Bazley's projection for a perturbed oscillator in three dimensions

(a) A particle in three dimensions has H = −∇² + V with V = V₀ + P, V₀ = 4r² and P = 4r⁴/(r² + 4) (ħ²/2m = 1). E₀ is its lowest energy with angular momentum ℓ = 2. Bound E₀ from below using only matrix elements of 1/P.
(b) As in (a), with ℓ = 3.

Bounds are rounded outwards (lower ones down, upper ones up). Gaps and percentages come from the rounded numbers as printed.

(a) Writing ψ = r²Yf(r), with Y a spherical harmonic, makes f a radial function in 7 dimensions, with ∇²f = f″ + 6f′/r and weight r⁶.

With V₀ alone the levels are eₙ = 2(4n + 7), so E₀ ≥ 14. As P > 0, Cauchy–Schwarz gives P ≥ Σ|φᵢ⟩(M⁻¹)ᵢⱼ⟨φⱼ| over the first few eigenfunctions, with Mᵢⱼ = (φᵢ, φⱼ/P). This leaves all other levels unmoved. Here 1/P = 1/(4r²) + 1/r⁴. In units of ‖φ₀‖², integrals are averages over e^(−2r²), with ⟨rⁿ⁺²⟩/⟨rⁿ⟩ = (n + 7)/4.

Start with φ₀ = e^(−r²):
  M₀₀ = ⟨1/r⁴ + 1/(4r²)⟩ = 16/15 + 1/5 = 19/15
The lowest level moves to 14 + 15/19 = 281/19, which is under e₁ = 22 and so bounds E₀.

Add φ₁ = (1 − 4r²/7)e^(−r²), of energy 22 and squared norm 2/7:
  M₀₁ = ⟨1/r⁴ − 9/(28r²) − 1/7⟩ = 16/15 − 9/35 − 1/7 = 2/3
  M₁₁ = ⟨1/r⁴ − 25/(28r²) + 2/49 + 4r²/49⟩ = 16/15 − 5/7 + 2/49 + 1/7 = 394/735
On this span the operator is diag(e) + M⁻¹diag(‖φ‖²) = [[7019/431, −350/431], [−1225/431, 10147/431]]. Its characteristic equation 431E² − 17166E + 164253 = 0 has no root below 15.98, which is under e₂ = 30 and so bounds E₀.

Upper bound. Take f = (4 + r²)φ with φ = e^(−11r²/8), where the prefactor cancels the denominator of P. Averaging over the normalized φ², ⟨rⁿ⁺²⟩/⟨rⁿ⟩ = 2(n + 7)/11, so ⟨r²⟩ = 14/11, ⟨r⁴⟩ = 252/121 and ⟨r⁶⟩ = 504/121. Then
  norm = ⟨r⁴ + 8r² + 16⟩ = 252/121 + 112/11 + 16 = 3420/121
  kinetic = ⟨121r⁶/16 + 99r⁴/2 + 81r²⟩ = 63/2 + 1134/11 + 1134/11 = 5229/22
  potential = ⟨8r⁶ + 48r⁴ + 64r²⟩ = 4032/121 + 12096/121 + 896/11 = 25984/121
and E₀ ≤ (5229/22 + 25984/121)/(3420/121) = 109487/6840 < 16.0069.

So 15.9800 ≤ E₀ ≤ 16.0069, a gap of 1.3% of the shift that P causes (2.00). Numerically (uncertified) E₀ ≈ 16.00326. On the same scale the lower bounds 14.0000, 14.7894 and 15.9800 miss it by 100%, 61% and 1.2%, and the upper by 0.18%.

(b) Writing ψ = r³Yf(r), with Y a spherical harmonic, makes f a radial function in 9 dimensions, with ∇²f = f″ + 8f′/r and weight r⁸.

With V₀ alone the levels are eₙ = 2(4n + 9), so E₀ ≥ 18. Here 1/P = 1/(4r²) + 1/r⁴. In units of ‖φ₀‖², integrals are averages over e^(−2r²), with ⟨rⁿ⁺²⟩/⟨rⁿ⟩ = (n + 9)/4.

Start with φ₀ = e^(−r²):
  M₀₀ = ⟨1/r⁴ + 1/(4r²)⟩ = 16/35 + 1/7 = 3/5
The lowest level moves to 18 + 5/3 = 59/3, which is under e₁ = 26 and so bounds E₀.

Add φ₁ = (1 − 4r²/9)e^(−r²), of energy 26 and squared norm 2/9:
  M₀₁ = ⟨1/r⁴ − 7/(36r²) − 1/9⟩ = 16/35 − 1/9 − 1/9 = 74/315
  M₁₁ = ⟨1/r⁴ − 23/(36r²) − 2/81 + 4r²/81⟩ = 16/35 − 23/63 − 2/81 + 1/9 = 506/2835
On this span the operator is diag(e) + M⁻¹diag(‖φ‖²) = [[11041/515, −518/515], [−2331/515, 14713/515]]. Its characteristic equation 515E² − 25754E + 313085 = 0 has no root below 20.849, which is under e₂ = 34 and so bounds E₀.

Upper bound. Take f = (4 + r²)φ with φ = e^(−11r²/8), where the prefactor cancels the denominator of P. Averaging over the normalized φ², ⟨rⁿ⁺²⟩/⟨rⁿ⟩ = 2(n + 9)/11, so ⟨r²⟩ = 18/11, ⟨r⁴⟩ = 36/11 and ⟨r⁶⟩ = 936/121. Then
  norm = ⟨r⁴ + 8r² + 16⟩ = 36/11 + 144/11 + 16 = 356/11
  kinetic = ⟨121r⁶/16 + 99r⁴/2 + 81r²⟩ = 117/2 + 162 + 1458/11 = 7767/22
  potential = ⟨8r⁶ + 48r⁴ + 64r²⟩ = 7488/121 + 1728/11 + 1152/11 = 39168/121
and E₀ ≤ (7767/22 + 39168/121)/(356/11) = 163773/7832 < 20.911.

So 20.849 ≤ E₀ ≤ 20.911, a gap of 2.1% of the shift that P causes (2.90). Numerically (uncertified) E₀ ≈ 20.9004. On the same scale the lower bounds 18.000, 19.666 and 20.849 miss it by 100%, 43% and 1.8%, and the upper by 0.37%.